A donor in a parabolic dot and a tilted magnetic field

The dot has frequency 2 along an axis at sin²θ = 0.64 to z, and 1 across it, and B = 2 lies along z. In effective atomic units and without spin, H = ½(p + A)² + 1.46x² + ½y² + 1.04z² + 1.44xz − 1/r, with A = (−y, x, 0). Enclose E, the lowest level with odd parity under inversion, in the 3D continuum.

Bounds, including intermediate ones, are rounded outwards (lower ones down, upper ones up). Gaps and percentages come from the printed numbers.

Expanded, H = H₀ − 1/r with H₀ = ½p² + 1.96x² + y² + 1.04z² + 1.44xz + L_z. Its normal modes have Ω⁶ − 10Ω⁴ + 17.32Ω² − 4 = 0, or Ω = 0.5222, 1.366 and 2.804, with one quantum of 0.5222 for the odd parity. So its spectrum in the sector starts at E₀ ≈ 2.868.

By the diamagnetic inequality, 0.245(p + A)² − 1/r ≥ −0.5/0.49. The rest of H is at least 2.0075, so E ≥ 0.9870. Giving 0.115p² to the attraction puts its level n = 2 at −0.125/0.23. Then H₀ − 0.115p² has Ω⁶ − 8.16Ω⁴ + 10.364Ω² − 1.0817 = 0, or Ω = 0.3385, 1.194 and 2.573, with one quantum of 0.3385 for the odd parity, so it's at least 2.3912. Together, E ≥ 1.8477. From above, the trial function r e^(−λr) with nℓ, m = 2p, −1 has ⟨H⟩ = 0.5λ² − 0.5λ − 1 + 10.44/λ², and λ = 2.3 gives E ≤ 2.4686.

To prove E ≥ ε, show that H − ε has no negative eigenvalue. For a share t of the kinetic energy, write H − ε = [t(p² + λ²)/2 − 1/r] + W. The bracket is diagonal in the Sturmians, which are Coulomb functions with the common exponent λ and ⟨1/r⟩ = 1. Its entries are tλn − 1, with n = radial nodes + ℓ + 1, so only the first few are negative. If W ≥ 0, then W ≥ WP(PWP)⁻¹PW for any projector P (Aronszajn), and with P on a few Sturmians that leaves a finite matrix.

Now P takes all Sturmians with n ≤ N. The upper bound is Rayleigh–Ritz's in the same shells, with its own λ, and both are checked in interval arithmetic.
N | functions | λ | t | lower | upper | gap/binding | seconds, given λ
2 | 3 | 2.6 | 0.177 | 1.909 | 2.35 | 0.47 | 0.03
3 | 6 | 3.5 | 0.1165 | 1.921 | 2.13 | 0.22 | 0.05
4 | 16 | 3 | 0.1442 | 1.9283 | 1.992 | 0.068 | 0.06
6 | 47 | 4 | 0.09363 | 1.9334 | 1.9410 | 0.0081 | 0.09
8 | 104 | 4 | 0.09353 | 1.93453 | 1.93525 | 7.7e-4 | 0.4
11 | 250 | 5 | 0.06453 | 1.934684 | 1.934730 | 4.9e-5 | 2
14 | 511 | 5 | 0.06453 | 1.9347170 | 1.9347200 | 3.2e-6 | 7
With E₀ ≈ 2.86821162, the binding energy obeys 0.9334916 ≤ E₀ − E ≤ 0.9334947, and relative gaps use its lower end. The earlier lower bounds fall short of the best upper one by 102% (diamagnetic inequality) and 9.3% (shared kinetic energy). For a host like InAs (mass 0.023, permittivity 15) the energy unit is 2.78 meV, so this level lies about 2.60 meV below E₀ at 1.11 T.

Keeping only the lowest angular momenta, at N = 11 and the same λ, with t searched afresh:
max ℓ | its weight in ψ at N = 14 (uncertified) | lower | upper
1 | 0.9568 | 1.926 | 2.05
3 | 0.0413 | 1.93438 | 1.9430
5 | 0.0018 | 1.934671 | 1.93526
7 | 8.0e-5 | 1.934678 | 1.934758

The best Ritz function's moments (uncertified), with the first trial's in brackets, are ⟨1/r⟩ ≈ 0.981 (1.15), ⟨x²⟩ ≈ 0.432 (0.567), ⟨y²⟩ ≈ 0.692 (0.567), ⟨z²⟩ ≈ 0.423 (0.284), ⟨xz⟩ ≈ −0.196 (0) and ⟨L_z⟩ ≈ −0.969 (−1.00).

Other levels, bounded the same way:
sector | level | lower | upper | level − E ≥ | ≤
even ℓ | 1 | 0.78044 | 0.78045 | −1.15428 | −1.15426

The sector's lowest level of H + gz² is concave in g, and its slope is the mean ⟨z²⟩. So the chords between lower bounds at ±g and E ≤ 1.9347200 enclose that mean.
g | lower at g | lower at −g | mean ≥ | ≤
0.1 | 1.9753045 | 1.8904103 | 0.405 | 0.444
0.01 | 1.9389283 | 1.9304689 | 0.4208 | 0.4252
0.002 | 1.9355621 | 1.9338701 | 0.4210 | 0.4250